Exactly solvable pieces for the spin-3/2 Heisenberg model on a five-coordinated tetragonal net, J = (2/3, 1, 3/4)

Spins 3/2 sit on an infinite five-coordinated tetragonal net. Its 3D cell has eight sites (A1 to A8), and A7(−1,−1,1) is A7 shifted by (−1,−1,1) cells. Each cell's 20 bonds form three symmetry classes:
class 1, J₁ = 2/3: A1–A2, A1–A8, A2–A5, A3–A4, A3–A7(−1,−1,1), A4–A6(−1,−1,0), A5–A8(0,0,1), A6–A7 (making chains)
class 2, J₂ = 1: A1–A4, A1–A7(−1,0,1), A2–A3, A2–A6(0,−1,0), A3–A8(0,−1,0), A4–A5(−1,0,0), A5–A7(0,0,1), A6–A8 (making squares)
class 3, J₃ = 3/4: A1–A3(0,0,−1), A2–A4(1,0,−1), A5–A6, A7–A8(1,0,0) (making dimers)
H = Σ J Sᵢ·Sⱼ counts each bond once, with ħ = 1. Bound the ground-state energy per site, e.

Decimal bounds are rounded outwards (lower ones down, upper ones up). Gaps and percentages come from the printed numbers.

Let cₖ be the mean of ⟨S·S⟩ over class k. The classes have 1, 1 and 1/2 bonds per site, so e = (2/3)c₁ + c₂ + (3/8)c₃. An operator inequality on a small piece, averaged over its symmetry copies, constrains c₁, c₂ and c₃ in any state. Minimizing e under such constraints gives a lower bound. A piece's sites are numbered as listed, and a sum of spins shares its letter with its quantum number.

Single bonds allow −15/4 ≤ c₁, c₂, c₃ ≤ 9/4, so e ≥ −245/32, with the optimum c = (−15/4, −15/4, −15/4).

Stars.
(a) On the four-arm star {A1, A2, A4, A8, A7(−1,0,1)}, K = S₂+S₃+S₄+S₅ and T = S₁+K give S₁·K = (1/2)T(T+1) − (1/2)K(K+1) − 15/8, with minimum −21/2 at (K, T) = (6, 9/2) (next −9 at (5, 7/2), then −15/2 at (4, 5/2)). Its bonds 1–2, 1–4 (class 1) and 1–3, 1–5 (class 2) give 2c₁ + 2c₂ ≥ −21/2, which the last optimum's −15 violates.
(b) The four-arm star {A1, A2, A4, A3(0,0,−1), A7(−1,0,1)} has the levels of (a). Its bonds 1–2 (class 1), 1–3, 1–5 (class 2) and 1–4 (class 3) give c₁ + 2c₂ + c₃ ≥ −21/2, which the last optimum's −15 violates.
(c) On the five-arm star {A1, A2, A4, A8, A3(0,0,−1), A7(−1,0,1)}, K = S₂+…+S₆ and T = S₁+K give S₁·K = (1/2)T(T+1) − (1/2)K(K+1) − 15/8, with minimum −51/4 at (K, T) = (15/2, 6) (next −45/4 at (13/2, 5), then −39/4 at (11/2, 4)). Its bonds 1–2, 1–4 (class 1), 1–3, 1–6 (class 2) and 1–5 (class 3) give 2c₁ + 2c₂ + c₃ ≥ −51/4, which the last optimum's −75/4 violates.
By (a), (b) and (c), e = (1/8)(2c₁ + 2c₂) + (1/3)(c₁ + 2c₂ + c₃) + (1/24)(2c₁ + 2c₂ + c₃) ≥ −21/16 − 7/2 − 17/32 = −171/32, now at c = (−9/4, −3, −9/4).

Complete multipartite pieces.
(d) On the square {A1, A3, A2, A4} (opposite corners first), K = S₁+S₂, L = S₃+S₄ and T = K+L give K·L = (1/2)T(T+1) − (1/2)L(L+1) − (1/2)K(K+1), with minimum −12 at (K, L, T) = (3, 3, 0) (next −11 at (3, 3, 1)). Its bonds 1–3, 2–4 (class 1) and 1–4, 2–3 (class 2) give 2c₁ + 2c₂ ≥ −12, which the last optimum's −21/2 satisfies.
They gain nothing, as c = (−9/4, −3, −9/4) still satisfies both inequalities kept for these pieces. The other is 4c₂ ≥ −12, from equal weights on the square {A1, A5(−1,0,0), A4, A7(−1,0,1)} (opposite corners first).

Trial states give upper bounds.
Point the spins in a plane, with A1 at 0°, A2 at 135°, A3 at 330°, A4 at 195°, A5 at 270°, A6 at 60°, A7 at 285°, A8 at 225°, and turn them by 270°, 90° and 180° per cell along the three axes. Then c₁ = (9/4)cos 135°, c₂ = (9/4)cos 165° and c₃ = (9/4)cos 150°, so e ≤ −3.9647.
Put A2, A4 and A8 down and A1, A3, A5, A6 and A7 up, reversing with each step along the third axis. Then 6 of 8, 8 of 8 and 3 of 4 bonds are antiparallel, so c = (−9/8, −9/4, −9/8) and e ≤ −219/64 < −3.4218.
On each antiparallel bond, with i up and j down, now apply exp(−2iθ SˣᵢSʸⱼ), and write s = sin θ, u = cos θ. These gates commute, and a partner of spin S shortens a site's mean spin by u^(2S). Summing 2S over a site's partners gives m = 15 (A1, A2, A3, A4), 9 (A5, A6) and 12 (A7, A8). With g = uᵐ⁻¹, a gated bond's ⟨S·S⟩ is multiplied by gᵢgⱼ + s(gᵢ + gⱼ), and any other's by u^(2S) for each partner that its ends don't share:
  c₁ = (9/16)u²¹ − (9/16)u²² − (9/16)u²⁵ − (9/16)u²⁸ − (9/16)su⁸ − (9/16)su¹¹ − (9/4)su¹⁴
  c₂ = −(9/16)u¹⁹ − (9/16)u²² − (9/16)u²⁵ − (9/16)u²⁸ − (9/8)su⁸ − (9/8)su¹¹ − (9/4)su¹⁴
  c₃ = (9/16)u¹⁸ − (9/16)u²² − (9/8)u²⁸ − (9/8)su¹¹ − (9/4)su¹⁴
At s = 0.09, c ≈ (−1.29670, −2.43125, −1.28361) and e ≤ −3.7770.
Or isolate the squares {A1, A5(−1,0,0), A4, A7(−1,0,1)} and {A2, A8(0,−1,0), A3, A6(0,−1,0)}, repeated in every cell. Rotation-averaged ground states make all other bonds vanish. On {A1, A5(−1,0,0), A4, A7(−1,0,1)}, the levels are those of (d). So e ≤ (−2 × 12)/8 = −3.

Each row keeps the pieces above it, except in the last column. Gaps run from the exact fractions above to the −3.9647 of the coplanar state, relative to its magnitude.
pieces added | inequalities kept for these pieces (the strongest for each left side) | e ≥ | gap | e ≥ from these and single bonds
single bonds | 6 | −7.6563 | 93% | −7.6563
stars | 13 | −5.3438 | 35% | −5.3438
complete multipartite pieces | 2 | −5.3438 | 35% | −6.4063
The last column also rests on:
  for complete multipartite pieces, e = (3/8)c₃ + (1/3)(2c₁ + 2c₂) + (1/12)(4c₂) ≥ −45/32 − 4 − 1 = −205/32
Of the inequalities kept in all rows together, ten aren't printed above, as no bound in the table needs them.

So −5.3438 ≤ e ≤ −3.9647. The coplanar state, with c ≈ (−1.59099, −2.17333, −1.94856), leaves slack 2.9714 in (a), 2.6138 in (b) and 3.2728 in (c). Multiplied by 1/8, 1/3 and 1/24, that is 27%, 63% and 10% of the gap of 1.3791. With e ≤ −3.9647, single bonds and the lettered inequalities force c₁ ≤ 1.788; c₂ ≤ −0.058; c₃ ≤ 2.095.

Varying J₁ alone also uses:
  2c₂ ≥ −6, from equal weights on the two-arm star {A1, A4, A7(−1,0,1)}
  2c₁ + c₃ ≥ −33/4, from equal weights on the three-arm star {A1, A2, A8, A3(0,0,−1)}
  2c₂ + c₃ ≥ −33/4, from equal weights on the three-arm star {A1, A4, A3(0,0,−1), A7(−1,0,1)}
  2c₁ + c₂ ≥ −33/4, from equal weights on the three-arm star {A1, A2, A4, A8}
The bound is then a broken line:
J₁ | optimal c | e ≥
0 to 1 | (−9/4, −3, −9/4) | −123/32 − (9/4)J₁
1 to 2 | (−3, −9/4, −9/4) | −99/32 − 3J₁